Ising model on the simple cubic lattice: how to share the energy among clusters

The infinite simple cubic lattice consists of the integer points (x, y, z), with metric R² = x² + y² + z². Each site has a spin σ = ±1, and H = Σ J σᵢσⱼ, counting each pair once, with couplings labelled by symmetry class.

class | R² | example | pairs per site
1 | 1 | (0,0,0) to (1,0,0) | 3
2 | 2 | (0,0,0) to (1,1,0) | 6
3 | 3 | (0,0,0) to (1,1,1) | 4

Bound the ground-state energy per site, E₀, for (J₁, J₂, J₃) = (10, 5, 3), (5, 2, −3) and (3, 2, 1).

With spatial averages C = ⟨σᵢσⱼ⟩, the energy per site is E = 3J₁C₁ + 6J₂C₂ + 4J₃C₃. If a cluster's energy ε averages to E over its symmetry images, then E₀ ≥ min ε. Equal shares divide each coefficient by the number of such terms in the cluster. Optimized shares, from a linear program, move weight between terms that are congruent under the lattice's symmetries. Consistent marginals also allow differences of congruent products that are not in H, which average to zero too. Every bound is checked exactly on all states. The clusters need not be nested, and a site's letter also stands for its value.

sites | cluster | terms in C₁, C₂, C₃ | states up to symmetry
8 | a (0,0,0), b (1,0,0), c (0,1,0), d (1,1,0), e (0,0,1), f (1,0,1), g (0,1,1), k (1,1,1) | 12, 12, 4 | 22
10 | a (0,0,−1), b (1,0,−1), c (0,−1,0), d (1,−1,0), e (0,0,0), f (1,0,0), g (0,1,0), k (1,1,0), l (0,0,1), m (1,0,1) | 13, 16, 8 | 123
12 | a (0,0,0), b (1,0,0), c (2,0,0), d (0,1,0), e (1,1,0), f (2,1,0), g (0,0,1), k (1,0,1), l (2,0,1), m (0,1,1), o (1,1,1), p (2,1,1) | 20, 22, 8 | 378
13 | a (−1,0,−1), b (0,0,−1), c (0,1,−1), d (−1,−1,0), e (0,−1,0), f (−1,0,0), g (0,0,0), k (1,0,0), l (0,1,0), m (1,1,0), o (0,−1,1), p (0,0,1), r (1,0,1) | 18, 24, 12 | 828

The 8-site cluster can be checked by hand. The table below lists its states up to symmetry and a flip of all spins, with their sums of the terms in C₁, C₂, C₃, and their energies.
For (10, 5, 3), equal shares for (C₁, C₂, C₃) are (5/2, 5/2, 3), which gives ε₁ ≥ −12.
For (5, 2, −3), equal shares are (5/4, 1, −3), which gives ε₂ ≥ −21.
For (3, 2, 1), equal shares are (3/4, 1, 1), which gives ε₃ ≥ −5.

abcdefgk | sums of its terms | 2ε₁ | 4ε₂ | 4ε₃
++++++++ | 12, 12, 4 | 144 | 60 | 100
+++++++− | 6, 6, 2 | 72 | 30 | 50
++++++−− | 4, 0, 0 | 20 | 20 | 12
+++++−−+ | 0, 4, 0 | 20 | 16 | 16
+++++−−− | 2, −2, −2 | −12 | 26 | −10
++++−−−− | 4, −4, −4 | −24 | 52 | −20
+++−+−−+ | −6, 6, −2 | −12 | 18 | −2
+++−+−−− | 0, 0, −4 | −24 | 48 | −16
+++−−+++ | 0, 0, 4 | 24 | −48 | 16
+++−−++− | −2, −2, 2 | −8 | −42 | −6
+++−−+−− | 0, −4, 0 | −20 | −16 | −16
+++−−−−+ | −4, 0, 0 | −20 | −20 | −12
++−−−−++ | −4, −4, 4 | −16 | −84 | −12
+−−+−++− | −12, 12, −4 | −24 | 36 | −4

For (10, 5, 3), take σ = −1 only where x + y + z ≡ 0 mod 2 (2-site cell, rock-salt order). Its moments (C₁, C₂, C₃) are (−1, 1, −1), so E₀ ≤ −12. The table gives a lowest state of each cluster under equal shares, and its lower bounds. Gaps, in brackets, are relative to the ordering energy (a uniformly random configuration’s energy minus this one’s), 12. Consistent marginals gain nothing over optimized shares on these clusters. An entry “same” repeats the bound to its left.

sites | lowest state | equal | optimized
8 | ++++−−−− | −12 | same
10 | ++−−+−−−++ | −261/13 (67%) | −44/3 (22%)
12 | +−++−++−++−+ | −216/11 (64%) | −12
13 | ++−−+−−−++++− | −95/6 (32%) | −44/3 (22%)

So E₀ = −12. On 10 sites equal shares pick ++−−+−−−++, which, averaged over the cluster's symmetries, gives ⟨ae⟩ = 0 but ⟨ab⟩ = 1, although these are congruent.

For (5, 2, −3), take σ = −1 only where y + z ≡ 0 mod 2 (2-site cell). Its moments are (−1/3, −1/3, 1), so E₀ ≤ −21. Gaps, in brackets, are relative to the ordering energy, 21. Consistent marginals gain nothing over optimized shares on these clusters.

sites | lowest state | equal | optimized
8 | ++−−−−++ | −21 | same
10 | +−−++−−++− | −309/13 (13%) | −21
12 | +−++−+−+−−+− | −234/11 (1.3%) | −21
13 | ++−++−−−++−++ | −21 | same

So E₀ = −21. On 10 sites equal shares pick +−−++−−++−, which gives ⟨af⟩ = 0 but ⟨ac⟩ = −1.

For (3, 2, 1), take σ = −1 only where z ≡ 0 mod 2 (2-site cell). Its moments are (1/3, −1/3, −1), so E₀ ≤ −5. Gaps, in brackets, are relative to the ordering energy, 5. Consistent marginals gain nothing over optimized shares on these clusters.

sites | lowest state | equal | optimized
8 | ++++−−−− | −5 | same
10 | ++−−+−−−++ | −103/13 (58%) | −49/9 (8.9%)
12 | +−++−++−++−+ | −421/55 (53%) | −5
13 | ++−−+−−−++++− | −6 (20%) | −49/9 (8.9%)

So E₀ = −5.

The linear programs for the two largest clusters took 0.2 s on 12 sites and 0.3 s on 13 sites.